⁴⁴Ca in the f7/2–p3/2–p1/2–f5/2 shell model with a Gaussian force, spin 6

⁴⁴Ca is modelled as four neutrons outside an inert ⁴⁰Ca core, in the finite basis of the orbits 0f7/2, 1p3/2, 1p1/2 and 0f5/2 at ε = 0, 2.1, 4 and 6.5 MeV. They interact only through the force v exp(−r₁₂²/b²), for oscillator orbitals of length b, with v = −30 MeV in spin singlets and 0 MeV in triplets. Bound E, the lowest of the 59 levels with spin I = 6.

Bounds are rounded outwards (lower ones down, upper ones up). Gaps come from the printed numbers, and each set of other percentages is rounded to sum to 100%, counting any unlisted rest.

Some diagonal elements of the interaction V, in MeV:
f7/2–f7/2, J = 0, 2, 4, 6: −1.98, −0.84, −0.41, −0.28
f7/2–p3/2, J = 2…5: −1.22, −0.23, −0.46, 0
f7/2–p1/2, J = 3, 4: −0.08, −0.64
p3/2–p3/2, J = 0, 2: −1.84, −0.58
p3/2–p1/2, J = 1, 2: 0, −1.17
p1/2–p1/2, J = 0: −0.92
Between J = 0 pairs in f7/2, p3/2, p1/2, f5/2, V ≈ [−1.98, −0.66, −0.47, −1.71; −0.66, −1.84, −1.30, −0.57; −0.47, −1.30, −0.92, −0.40; −1.71, −0.57, −0.40, −1.48].

Average over all determinants of (f7/2)⁴. Pair counts times means of the unrounded V are 6·(−0.481) for f7/2–f7/2. With Σε = 0, this centroid, taken without regard to spin, is −2.89.

H is the sum over 6 pairs of V + (ε₁ + ε₂)/3, whose lowest eigenvalues are at least −3.011 (J = 0), −1.801 (J = 2), −1.035 (J = 4) and −0.671 (J = 6). So E ≥ 6·(−3.011) ≥ −18.07. By Yang's bound one pair state holds at most 4·18/(2·20) = 9/5 pairs, so filling the multiplets gives E ≥ (9/5)·(−3.011) + (21/5)·(−1.801) ≥ −12.99.

Minimizing ⟨H⟩ over two-body density matrices that obey necessary conditions gives a lower bound. Coupled to good angular momentum, the matrix has 94 entries, with ⟨I²⟩ = 42 (which fixes the spin only on average). D, Q and G require ⟨O†O⟩ ≥ 0 for O = aa, a†a† and a†a, and T1 and T2 require ⟨O†O + OO†⟩ ≥ 0 for a†a†a† and a†a†a, in blocks labelled by the rank of O. Where a row's optimum clearly violates a block not yet imposed, one is named.
conditions | blocks, largest size | E ≥ | gap | violated eigenvalue | time
D | 7, 8 | −9.74 | 144% | G(3): −0.36 | 20 ms
DQ | 14, 8 | −9.74 | 144% | G(3): −0.36 | 30 ms
DG | 15, 13 | −4.55 | 22% | T2(3/2): −0.16 | 70 ms
DQG | 22, 13 | −4.55 | 22% | T2(3/2): −0.16 | 70 ms
+T1 | 31, 28 | −4.46 | 19% | T2(3/2): −0.091 | 0.2 s
+T2 | 41, 89 | −4.10 | 11% | – | 2 s
From above, diagonalization (124 states, 10 ms) gives −3.64. So −4.10 ≤ E ≤ −3.64 MeV, with the lower bound from the +T2 row, whose own certificate isn't printed. Gaps to that upper bound are shares of 4.23 MeV, the depth of V's lowest eigenvalue.

In the trial state, the DQG certificate's squares make up its gap of 0.91 MeV (G 84%, D 16%). Of its 8 G blocks, these matter most. Listed, from unrounded values, are the lowest eigenvalue at the DQ optimum, the MeV lost if the block is dropped, its squares' value in the trial state, and the main transitions in its leading square.
block | eigenvalue | loss | value | transitions
(1) | −0.28 | 1.4 | 0.12 | 71% f5/2→f7/2, 8% p1/2→p3/2, 6% f5/2→f5/2
(3) | −0.36 | 1.3 | 0.34 | 41% f5/2→f7/2, 18% f7/2→f7/2, 11% p3/2→f7/2
(5) | −0.14 | 0.15 | 0.27 | 72% f5/2→f7/2, 15% p3/2→f7/2, 12% f7/2→f7/2
(2) | −0.20 | 0.015 | 0.03 | 26% f5/2→f7/2, 21% f5/2→p3/2, 16% p1/2→p3/2

The orbits' occupations (uncertified), and the number of pairs in the fullest J = 0 state:
optimum | f7/2 | p3/2 | p1/2 | f5/2 | pairs
DQ | 2.81 | 0.50 | 0.16 | 0.53 | 2.57
DQG | 3.76 | 0.12 | 0.03 | 0.09 | 0.97
+T1 | 3.62 | 0.23 | 0.04 | 0.11 | 0.91
+T2 | 3.83 | 0.09 | 0.02 | 0.07 | 0.67
diagonalization | 3.90 | 0.05 | 0.01 | 0.05 | 0.50

The lowest level of each of these spins, with the same H, has these two lower bounds and upper bound:
I | DQG | +T2 | E ≤
0 | −5.66 | −5.59 | −5.57
2 | −5.53 | −5.43 | −4.34
4 | −5.18 | −4.95 | −3.79
6 | −4.55 | −4.10 | −3.64
8 | −3.57 | −2.76 | −2.56
10 | −0.60 | 2.20 | 2.21
Above the I = 0 level, I = 2 lies at 0.14 to 1.25, I = 4 lies at 0.62 to 1.80 and I = 6 lies at 1.47 to 1.95 MeV, and I = 8 and 10 lie above it too. A mixture of the I = 0 and 8 trial states has the same ⟨I²⟩ as I = 6 and an energy of at most −3.81, so no further positivity condition could lift that spin's bound above that energy.